# Squares built from the electrons' equations of motion: one C–C π bond and one C–S π bond of the molecule S=C=C=CCl

The molecule C₃HClS (SMILES S=C=C=CCl, with its heavy atoms numbered from the left). Bond lengths in Å: S–C2 1.57; C3–C4 1.32. We keep 4 electrons in 4 atom-centred combinations of RHF/6-31G* orbitals, and freeze the other 48. They are 1 = p(S), 2 = p(C2), 3 = p(C3), 4 = p(C4). Only the Coulomb integrals (pp|qq) are kept, and the mean field of the others is included in h.

H = Σ h_pq E_pq + ½ Σ (pq|rs) (E_pq E_rs − δ_qr E_ps), where E_pq = a†_p↑ a_q↑ + a†_p↓ a_q↓. It is defined by these rounded integrals, in units of 5 millihartree, with h_pq = h_qp and (pq|rs) = (qp|rs) = (rs|pq). Any others are zero.
h11 = −220, h22 = −249, h33 = −240, h44 = −206, h12 = −25, h13 = 7, h14 = −1, h23 = −35, h24 = 6, h34 = −33
(11|11) = 97, (11|22) = 60, (11|33) = 36, (11|44) = 25, (22|22) = 129, (22|33) = 69, (22|44) = 39, (33|33) = 128, (33|44) = 68, (44|44) = 124

Proved bounds are rounded outwards, and the gaps between them come from the printed numbers. Means, estimates and other approximate numbers below are rounded one at a time, so a list of them can miss its exact total in the last digit, and one that shows as zero may just be small. The bounds and gains that are used to compare choices come from unrounded coefficients, so a proof with rounded ones can differ from them. Choices that are combined are tuned again together, so their gains do not simply add.

The aim is to bound the lowest energy E of 4 electrons from below, with one pair of squares for each spin orbital. Write a1 = a_1↑, s1↓ = 2 a†_1↓ a_1↓ − 1, z1 = E_11 − 1, T12 = E_12 + E_21 and |A|² = A†A. In these terms,
H = −618 − 50.5 z1 − 16.5 z2 − 3 z3 − 12 z4 − 25 T12 + 7 T13 − T14 − 35 T23 + 6 T24 − 33 T34 + 48.5 z1² + 64.5 z2² + 64 z3² + 62 z4² + 60 z1 z2 + 36 z1 z3 + 25 z1 z4 + 69 z2 z3 + 39 z2 z4 + 68 z3 z4

## A trial state

For an upper bound use a Gutzwiller state ψ. Start from the determinant with these molecular orbitals, given as unnormalized combinations of orbitals 1 to 4:
two electrons in each of (0, 8, 15, 20) and (20, 9, 0, −4)
Expand it in occupations of the original orbitals, and multiply each term by g_p for every doubly occupied p, with g = (0.45, 0.85, 0.95, 0.45).
Summing exactly over its determinants gives, after rounding,
⟨z⟩ ≈ (0.25, −0.14, −0.06, −0.05), with the variances (0.29, 0.35, 0.36, 0.30)
⟨T12⟩ ≈ 1.62, ⟨T13⟩ ≈ −0.16, ⟨T14⟩ ≈ −0.65, ⟨T23⟩ ≈ 0.82, ⟨T24⟩ ≈ 0.32, ⟨T34⟩ ≈ 1.66
and E ≤ −708.71.

## The squares

The commutator [a_p, H] is a sum of hops h_pq a_q, plus a_p times the potential of the other electrons. Take an operator of that form, with adjustable coefficients:
B_p = (φ_p + Δ_p s_p↓) a_p + Σ f_pq a_q, with φ_p = v_p + Σ Λ_pq z_q, and both sums over q ≠ p.
If B_p were exactly [a_p, H − μN], and removing an electron from p and adding one to it each cost a sharp energy w, measured from the chemical potential μ, then w a_p + B_p and w a_p† − B_p† would both annihilate the ground state. Scaling w and B_p together only changes the weight of their squares, so our w needn't be that energy. So let G_p be (|w a_p + B_p|² + |w a_p† − B_p†|²)/4w, plus the same with the spins exchanged. Its terms with six fermion operators cancel, and expanding gives
G_p = w/2 + ½ Σ f_pq (1 − Λ_pq/2w) T_pq + Δ_p (2 z_p² − 1) + (1 + Δ_p/w) φ_p z_p + (Σ f_pq² + Δ_p² + φ_p²)/2w ≥ 0.
We allow an f_pq only where h_pq isn't zero. Then f_pq + f_qp ≈ 2 h_pq would pay for a whole hop, though it is usually best to pay for only part. Each Δ_p takes 2 Δ_p z_p² out of the repulsion, and the constant is least when w² ≈ Σ f_pq² + Δ_p² + v_p². Whatever hopping is left over can still be bounded by filling levels, and whatever repulsion is left over can be dropped, so long as it stays positive.

## Using only each orbital's own repulsion

Begin with every Λ = 0. For charges that add up to zero, the repulsion is at least about 21.46 Σ z², so equal Δ could be at most about 10.7. Tuning all the coefficients numerically, and keeping the best of five attempts after rounding, gives
w1 = 2, B1 = (−0.9 + 1.2 s1↓) a1 − 1.4 a2 + 0.1 a3 + 0.5 a4
w2 = 44.2, B2 = (6.3 + 17.6 s2↓) a2 − 31.5 a1 − 24.7 a3 − 5.3 a4
w3 = 5.5, B3 = (0.4 + 1.9 s3↓) a3 + 0.2 a1 − 3.1 a2 − 4.1 a4
w4 = 40.2, B4 = (7.4 + 23.9 s4↓) a4 + 9.9 a1 − 4.8 a2 − 30.1 a3

Expanded and rounded, without the terms that round to zero, these give
G1 ≈ 0.9 − 1.4 z1 − 0.7 T12 + 0.1 T13 + 0.3 T14 + 2.4 z1²
G2 ≈ 26.9 + 8.8 z2 − 15.8 T12 − 12.4 T23 − 2.7 T24 + 35.2 z2²
G3 ≈ 3.6 + 0.5 z3 + 0.1 T13 − 1.6 T23 − 2.1 T34 + 3.8 z3²
G4 ≈ 16.8 + 11.8 z4 + 5 T14 − 2.4 T24 − 15.1 T34 + 47.8 z4²

What the unrounded G leave is
H − Σ G ≈ −666.2 − 49.1 z1 − 25.3 z2 − 3.5 z3 − 23.8 z4 − 8.6 T12 + 6.9 T13 − 6.2 T14 − 21.1 T23 + 11.1 T24 − 15.9 T34 + 46.1 z1² + 29.3 z2² + 60.2 z3² + 14.2 z4² + 60 z1 z2 + 36 z1 z3 + 25 z1 z4 + 69 z2 z3 + 39 z2 z4 + 68 z3 z4
Exact elimination shows that its quadratic part W(z), before rounding, is nonnegative for charges that add up to zero, so we can drop the square W(z − m), with the tuned centre m = (0.3, −0.17, −0.02, −0.11), which has the same sum as z. With the unrounded coefficients, that leaves a constant of at least −568.6 and a matrix of terms in the E_pq whose eigenvalues, rounded down, are −42.22, −36.55, −36.33 and 15.3. Filling the lowest gives E ≥ −568.6 − 2·42.22 − 2·36.55 = −726.14.

The lower bound is at most 17.43 below the upper bound. Evaluating each nonnegative part in ψ shows where that slack lies.

| part | slack |
| --- | --- |
| G1 | 0.11 |
| G2 | 2.25 |
| G3 | 0.24 |
| G4 | 1.61 |
| the dropped square W(z − m) | 9.84 |
| the one-electron part, above its minimum | 3.36 |
| rounding of the total and of the rows above | 0.02 |

## Adding the other orbitals' charges

The Δ are limited by the patterns of charges on which W nearly vanishes, and it is smallest on about (−0.3, 1.0, 0.0, −0.7). These squares make each charge fluctuate, but say nothing about how different charges are correlated, so the bound acts as if they fluctuated together in the cheapest way. A term Λ_pq lets G_p limit the covariance of z_p and z_q, so it should help most where the covariance that the bound assumes is furthest from that in ψ. The table has every pair. The last column is the gain from allowing that pair's two Λ (computed, allowing several squares for each orbital, and not proved).

| pair | covariance that the bound assumes | in ψ | gain |
| --- | --- | --- | --- |
| 1–2 | −0.23 | −0.24 | 2.26 |
| 1–3 | 0.24 | −0.02 | 4.01 |
| 1–4 | −0.18 | −0.03 | 2.93 |
| 2–3 | −0.31 | −0.09 | 3.48 |
| 2–4 | 0.24 | −0.02 | 4.17 |
| 3–4 | −0.25 | −0.25 | 2.33 |

A pair can help with others though not alone, so we start from all those in the table, and leave out each in turn, smallest gain first, if 90% of their combined gain remains. With several squares still allowed, all the pairs in the table would together gain about 5.82, and 2–3 and 2–4 alone give 5.46 of that. Tuning again as before, with just one G for each orbital, gives
w1 = 31.9, B1 = (−15 + 20.8 s1↓) a1 − 22.5 a2 + 0.6 a3 + 5.5 a4
w2 = 16.3, B2 = (−1.1 + 5.2 s2↓ − 16.1 z3 − 20.7 z4) a2 − 11.5 a1 − 13.2 a3 − 2.8 a4
w3 = 30.9, B3 = (3.5 + 13.3 s3↓ + 5.3 z2) a3 + 0.6 a1 − 15.4 a2 − 22.4 a4
w4 = 23.3, B4 = (3.9 + 15.2 s4↓ − 3.2 z2) a4 + 4 a1 − 2.6 a2 − 16.9 a3

Expanded and rounded, without the terms that round to zero, these give
G1 ≈ 13.9 − 24.8 z1 − 11.3 T12 + 0.3 T13 + 2.8 T14 + 41.6 z1²
G2 ≈ 13.5 − 1.5 z2 + 1.1 z3 + 1.4 z4 − 5.8 T12 − 9.9 T23 − 2.3 T24 + 10.4 z2² + 8 z3² + 13.1 z4² − 21.2 z2 z3 − 27.3 z2 z4 + 20.4 z3 z4
G3 ≈ 17.2 + 0.6 z2 + 5 z3 + 0.3 T13 − 7 T23 − 11.2 T34 + 0.5 z2² + 26.6 z3² + 7.6 z2 z3
G4 ≈ 8.4 − 0.5 z2 + 6.4 z4 + 2 T14 − 1.4 T24 − 8.5 T34 + 0.2 z2² + 30.4 z4² − 5.3 z2 z4

What the unrounded G leave is
H − Σ G ≈ −670.9 − 25.7 z1 − 15.1 z2 − 9.1 z3 − 19.8 z4 − 8 T12 + 6.4 T13 − 5.8 T14 − 18.1 T23 + 9.7 T24 − 13.4 T34 + 6.9 z1² + 53.4 z2² + 29.4 z3² + 18.5 z4² + 60 z1 z2 + 36 z1 z3 + 25 z1 z4 + 82.7 z2 z3 + 71.6 z2 z4 + 47.6 z3 z4
Exact elimination shows that its quadratic part W(z), before rounding, is nonnegative for charges that add up to zero, so we can drop the square W(z − m), with the tuned centre m = (0.19, 0.26, −0.26, −0.19), which has the same sum as z. With the unrounded coefficients, that leaves a constant of at least −617.29 and a matrix of terms in the E_pq whose eigenvalues, rounded down, are −28.2, −23.38, −23.35 and 21.31. Filling the lowest gives E ≥ −617.29 − 2·28.2 − 2·23.38 = −720.45.

The lower bound is at most 11.74 below the upper bound. Evaluating each nonnegative part in ψ shows where that slack lies.

| part | slack |
| --- | --- |
| G1 | 2.47 |
| G2 | 3.18 |
| G3 | 1.52 |
| G4 | 1.66 |
| the dropped square W(z − m) | 0.23 |
| the one-electron part, above its minimum | 2.67 |
| rounding of the total and of the rows above | 0.01 |

## Result

So −720.45 ≤ E ≤ −708.71 is proved for this Hamiltonian. The window is 11.74 wide (about 59 millihartree). Diagonalizing in floating point gives E ≈ −709.63, which isn't part of the proof.

# The same method for the π electrons of the radical [O]C1=NO1

The radical CNO₂ (SMILES [O]C1=NO1, with its heavy atoms numbered from the left). Bond lengths in Å: O1–C 1.16; N–O4 1.40. We keep 5 electrons in 4 atom-centred combinations of ROHF/cc-pVDZ orbitals of the doublet, and freeze the other 24. They are 1 = p(O1), 2 = p(C), 3 = p(N), 4 = p(O4). Only the Coulomb integrals (pp|qq) are kept, and the mean field of the others is included in h.

H = Σ h_pq E_pq + ½ Σ (pq|rs) (E_pq E_rs − δ_qr E_ps), where E_pq = a†_p↑ a_q↑ + a†_p↓ a_q↓. It is defined by these rounded integrals, in units of 5 millihartree, with h_pq = h_qp and (pq|rs) = (qp|rs) = (rs|pq). Any others are zero.
h11 = −375, h22 = −382, h33 = −363, h44 = −432, h12 = −38, h13 = 8, h14 = 5, h23 = −29, h24 = −23, h34 = −19
(11|11) = 165, (11|22) = 79, (11|33) = 43, (11|44) = 43, (22|22) = 135, (22|33) = 70, (22|44) = 68, (33|33) = 145, (33|44) = 68, (44|44) = 160

The aim is to bound the lowest energy E of 5 electrons from below, with one pair of squares for each spin orbital. Write a1 = a_1↑, s1↓ = 2 a†_1↓ a_1↓ − 1, z1 = E_11 − 1, T12 = E_12 + E_21 and |A|² = A†A. In these terms,
H = −1181 − 127.5 z1 − 97.5 z2 − 109.5 z3 − 173 z4 − 38 T12 + 8 T13 + 5 T14 − 29 T23 − 23 T24 − 19 T34 + 82.5 z1² + 67.5 z2² + 72.5 z3² + 80 z4² + 79 z1 z2 + 43 z1 z3 + 43 z1 z4 + 70 z2 z3 + 68 z2 z4 + 68 z3 z4

## A trial state

For an upper bound use a Gutzwiller state ψ. Start from the determinant with these molecular orbitals, given as unnormalized combinations of orbitals 1 to 4:
two electrons in each of (−1, 2, 4, 10) and (20, 9, 2, −1)
one up electron in (−4, 4, 20, −9)
Expand it in occupations of the original orbitals, and multiply each term by g_p for every doubly occupied p, with g = (0.5, 0.9, 0.6, 0.55).
Summing exactly over its determinants gives, after rounding,
⟨z⟩ ≈ (0.38, −0.21, 0.08, 0.75), with the variances (0.31, 0.38, 0.18, 0.19)
⟨T12⟩ ≈ 1.62, ⟨T13⟩ ≈ −0.28, ⟨T14⟩ ≈ −0.49, ⟨T23⟩ ≈ 0.71, ⟨T24⟩ ≈ 0.58, ⟨T34⟩ ≈ 0.59
and E ≤ −1357.06.

## Using only each orbital's own repulsion

Begin with every Λ = 0. For charges that add up to zero, the repulsion is at least about 27.8 Σ z², so equal Δ could be at most about 13.9. Tuning all the coefficients numerically, and keeping the best of five attempts after rounding, gives
w1 = 48.3, B1 = (−29.8 + 24.2 s1↓) a1 − 34.9 a2 + 11.4 a3 + 10.2 a4
w2 = 38.6, B2 = (8.4 + 10 s2↓) a2 − 27.9 a1 − 21.2 a3 − 11 a4
w3 = 23.3, B3 = (−4.5 + 17.4 s3↓) a3 + 5.5 a1 − 12.8 a2 − 6.5 a4
w4 = 30.6, B4 = (−36 + 24.5 s4↓) a4 + 6.5 a1 − 8.7 a2 − 8.6 a3

Expanded and rounded, without the terms that round to zero, these give
G1 ≈ 30.2 − 44.7 z1 − 17.5 T12 + 5.7 T13 + 5.1 T14 + 48.4 z1²
G2 ≈ 29 + 10.6 z2 − 14 T12 − 10.6 T23 − 5.5 T24 + 20 z2²
G3 ≈ 6.3 − 7.9 z3 + 2.8 T13 − 6.4 T23 − 3.3 T34 + 34.8 z3²
G4 ≈ 24.9 − 64.8 z4 + 3.3 T14 − 4.4 T24 − 4.3 T34 + 49 z4²

What the unrounded G leave is
H − Σ G ≈ −1271.4 − 82.8 z1 − 108.1 z2 − 101.6 z3 − 108.2 z4 − 6.6 T12 − 0.5 T13 − 3.4 T14 − 12 T23 − 13.2 T24 − 11.5 T34 + 34.1 z1² + 47.5 z2² + 37.7 z3² + 31 z4² + 79 z1 z2 + 43 z1 z3 + 43 z1 z4 + 70 z2 z3 + 68 z2 z4 + 68 z3 z4
Exact elimination shows that its quadratic part W(z), before rounding, is nonnegative for charges that add up to zero, so we can drop the square W(z − m), with the tuned centre m = (0.43, −0.19, 0.16, 0.6), which has the same sum as z. With the unrounded coefficients, that leaves a constant of at least −1121.75 and a matrix of terms in the E_pq whose eigenvalues, rounded down, are −72.55, −37.37, −37.36 and −26.78. Filling the lowest gives E ≥ −1121.75 − 2·72.55 − 2·37.37 − 37.36 = −1378.95.

The lower bound is at most 21.89 below the upper bound.

| part | slack |
| --- | --- |
| G1 | 2.96 |
| G2 | 1.95 |
| G3 | 4.84 |
| G4 | 6.63 |
| the dropped square W(z − m) | 3.54 |
| the one-electron part, above its minimum | 1.95 |
| rounding of the total and of the rows above | 0.02 |

## Adding the other orbitals' charges

The Δ are limited by the patterns of charges on which W nearly vanishes, and it is smallest on about (−0.1, 0.0, −0.9, 1.0). The table has every pair. The last column is the gain from allowing that pair's two Λ (computed, allowing several squares for each orbital, and not proved).

| pair | covariance that the bound assumes | in ψ | gain |
| --- | --- | --- | --- |
| 1–2 | −0.27 | −0.26 | 2.71 |
| 1–3 | 0.15 | −0.02 | 0.65 |
| 1–4 | −0.09 | −0.03 | 0.18 |
| 2–3 | −0.20 | −0.06 | 0.37 |
| 2–4 | 0.11 | −0.06 | 0.48 |
| 3–4 | −0.08 | −0.10 | 1.84 |

A pair can help with others though not alone, so we start from all those in the table, and leave out each in turn, smallest gain first, if 90% of their combined gain remains. With several squares still allowed, all the pairs in the table would together gain about 3.02, and 1–2 and 3–4 alone give 2.76 of that. Tuning again as before, with just one G for each orbital, gives
w1 = 69.8, B1 = (−40.5 + 39.6 s1↓ + 22.3 z2) a1 − 42.6 a2 + 16.3 a3 + 13.5 a4
w2 = 57, B2 = (10 + 17.8 s2↓ + 10.9 z1) a2 − 37.4 a1 − 30.6 a3 − 15.7 a4
w3 = 20.2, B3 = (−0.4 + 15.1 s3↓ − 5.4 z4) a3 + 4.7 a1 − 10.8 a2 − 6.5 a4
w4 = 23.7, B4 = (−28.4 + 19 s4↓ − 1.9 z3) a4 + 4.6 a1 − 6.5 a2 − 7 a3

Expanded and rounded, without the terms that round to zero, these give
G1 ≈ 34.5 − 63.5 z1 − 12.9 z2 − 17.9 T12 + 8.2 T13 + 6.8 T14 + 79.2 z1² + 3.6 z2² + 35 z1 z2
G2 ≈ 37 + 1.9 z1 + 13.1 z2 − 16.9 T12 − 15.3 T23 − 7.9 T24 + z1² + 35.6 z2² + 14.3 z1 z2
G3 ≈ 5.1 − 0.7 z3 + 0.1 z4 + 2.4 T13 − 5.4 T23 − 3.7 T34 + 30.2 z3² + 0.7 z4² − 9.4 z3 z4
G4 ≈ 19.9 + 2.3 z3 − 51.2 z4 + 2.3 T14 − 3.3 T24 − 3.6 T34 + 0.1 z3² + 38 z4² − 3.4 z3 z4

What the unrounded G leave is
H − Σ G ≈ −1277.5 − 65.9 z1 − 97.7 z2 − 111.1 z3 − 121.9 z4 − 3.2 T12 − 2.5 T13 − 4.1 T14 − 8.3 T23 − 11.9 T24 − 11.7 T34 + 2.3 z1² + 28.3 z2² + 42.2 z3² + 41.3 z4² + 29.7 z1 z2 + 43 z1 z3 + 43 z1 z4 + 70 z2 z3 + 68 z2 z4 + 80.9 z3 z4
Exact elimination shows that its quadratic part W(z), before rounding, is nonnegative for charges that add up to zero, so we can drop the square W(z − m), with the tuned centre m = (0.27, −0.15, 0.15, 0.73), which has the same sum as z. With the unrounded coefficients, that leaves a constant of at least −1154.32 and a matrix of terms in the E_pq whose eigenvalues, rounded down, are −64.95, −30.66, −30.65 and −29.51. Filling the lowest gives E ≥ −1154.32 − 2·64.95 − 2·30.66 − 30.65 = −1376.19.

The lower bound is at most 19.13 below the upper bound.

| part | slack |
| --- | --- |
| G1 | 4.23 |
| G2 | 2.87 |
| G3 | 5.02 |
| G4 | 5.34 |
| the dropped square W(z − m) | 0.68 |
| the one-electron part, above its minimum | 0.99 |

## Result

So −1376.19 ≤ E ≤ −1357.06 is proved for this Hamiltonian. The window is 19.13 wide (about 96 millihartree). Diagonalizing in floating point gives E ≈ −1357.26, which isn't part of the proof.